Testing seven moments of two qubits

X, Y, Z are Pauli matrices. Does any state have these means?
  (a) ⟨X₁⟩ = 0.2, ⟨X₂⟩ = −0.7, ⟨Z₁⟩ = 0.6, ⟨Z₂⟩ = 0, ⟨X₁X₂⟩ = −0.3, ⟨X₁Z₂⟩ = −0.8, ⟨Z₁Z₂⟩ = 0.1
  (b) ⟨X₁⟩ = 1, ⟨X₂⟩ = 0.8, ⟨Z₁⟩ = 0, ⟨Z₂⟩ = 0.6, ⟨X₁X₂⟩ = 0.8, ⟨X₁Z₂⟩ = 0.4, ⟨Z₁Z₂⟩ = −0.1
  (c) ⟨X₁⟩ = 0.6, ⟨X₂⟩ = 0.1, ⟨Z₁⟩ = 0, ⟨Z₂⟩ = 0.6, ⟨X₁X₂⟩ = 0.2, ⟨X₁Z₂⟩ = 1, ⟨Z₁Z₂⟩ = 0
  (d) ⟨X₁⟩ = −0.1, ⟨X₂⟩ = −0.6, ⟨Z₁⟩ = −0.6, ⟨Z₂⟩ = 0, ⟨X₁X₂⟩ = 0, ⟨X₁Z₂⟩ = −0.9, ⟨Z₁Z₂⟩ = −0.1

(a) For A = x₁ + x₂·Z₁ + x₃·Z₁Z₂ + x₄·iY₁Z₂ + x₅·iZ₁Y₂ with real x, every state has ⟨A†A⟩ = xᵀMx ≥ 0. Here Mᵢⱼ is the real part of ⟨Oᵢ†Oⱼ⟩, for the operators O in A:
  M₁₁ = 1; M₁₂ = ⟨Z₁⟩; M₁₃ = ⟨Z₁Z₂⟩; M₁₄ = 0; M₁₅ = 0
  M₂₂ = 1; M₂₃ = ⟨Z₂⟩; M₂₄ = ⟨X₁Z₂⟩; M₂₅ = 0
  M₃₃ = 1; M₃₄ = ⟨X₁⟩; M₃₅ = ⟨X₂⟩
  M₄₄ = 1; M₄₅ = ⟨X₁X₂⟩
  M₅₅ = 1
With the given numbers, M = [[1, 0.6, 0.1, 0, 0], [0.6, 1, 0, −0.8, 0], [0.1, 0, 1, 0.2, −0.7], [0, −0.8, 0.2, 1, −0.3], [0, 0, −0.7, −0.3, 1]]. No principal 2 × 2 minor is negative. Completing squares,
  10xᵀMx = (2/5)(3x₁ + 5x₂ − 4x₄)² + (1/10)(−7x₃ − 3x₄ + 10x₅)² + (1/270)(48x₁ − x₃ + 27x₄)² + (1/92880)(159x₁ + 688x₃)² − (1655/688)x₁².

The squared forms are independent, so a negative coefficient makes xᵀMx negative for some x, and no state has these means. For example, A = 2 − 3Z₁ − 3iY₁Z₂ − iZ₁Y₂ demands 23 − 12⟨Z₁⟩ + 18⟨X₁Z₂⟩ + 6⟨X₁X₂⟩ ≥ 0, but 23 − 12·0.6 + 18·(−0.8) + 6·(−0.3) = −0.4.

(b) With the given numbers, M = [[1, 0, −0.1, 0, 0], [0, 1, 0.6, 0.4, 0], [−0.1, 0.6, 1, 1, 0.8], [0, 0.4, 1, 1, 0.8], [0, 0, 0.8, 0.8, 1]]. Completing squares,
  10xᵀMx = (1/10)(10x₁ − x₃)² + (2/5)(5x₂ + 3x₃ + 2x₄)² + (2/5)(4x₃ + 4x₄ + 5x₅)² + (2/25)(3x₃ + 5x₄)² − (41/50)x₃².

No state has these means: A = Z₁ − 2Z₁Z₂ + iY₁Z₂ + iZ₁Y₂ demands 7 − 4⟨Z₂⟩ + 2⟨X₁Z₂⟩ − 4⟨X₁⟩ − 4⟨X₂⟩ + 2⟨X₁X₂⟩ ≥ 0, but 7 − 4·0.6 + 2·0.4 − 4 − 4·0.8 + 2·0.8 = −0.2.

(c) With the given numbers, M = [[1, 0, 0, 0, 0], [0, 1, 0.6, 1, 0], [0, 0.6, 1, 0.6, 0.1], [0, 1, 0.6, 1, 0.2], [0, 0, 0.1, 0.2, 1]]. Completing squares,
  10xᵀMx = 10x₁² + (2/5)(5x₂ + 3x₃ + 5x₄)² + (1/160)(32x₃ + 5x₅)² + (1/10080)(64x₄ + 315x₅)² − (128/315)x₄².

No state has these means: A = 3Z₁ − 3iY₁Z₂ + iZ₁Y₂ demands 19 − 18⟨X₁Z₂⟩ − 6⟨X₁X₂⟩ ≥ 0, but 19 − 18 − 6·0.2 = −0.2.

(d) With the given numbers, M = [[1, −0.6, −0.1, 0, 0], [−0.6, 1, 0, −0.9, 0], [−0.1, 0, 1, −0.1, −0.6], [0, −0.9, −0.1, 1, 0], [0, 0, −0.6, 0, 1]]. Completing squares,
  10xᵀMx = (2/5)(−3x₃ + 5x₅)² + (1/10)(10x₁ − 6x₂ − x₃)² + (1/10)(−9x₂ − x₃ + 10x₄)² + (1/620)(−15x₂ + 62x₃)² − (1279/620)x₂².

No state has these means: A = 1 + 2Z₁ + 2iY₁Z₂ demands 9 + 4⟨Z₁⟩ + 8⟨X₁Z₂⟩ ≥ 0, but 9 + 4·(−0.6) + 8·(−0.9) = −0.6.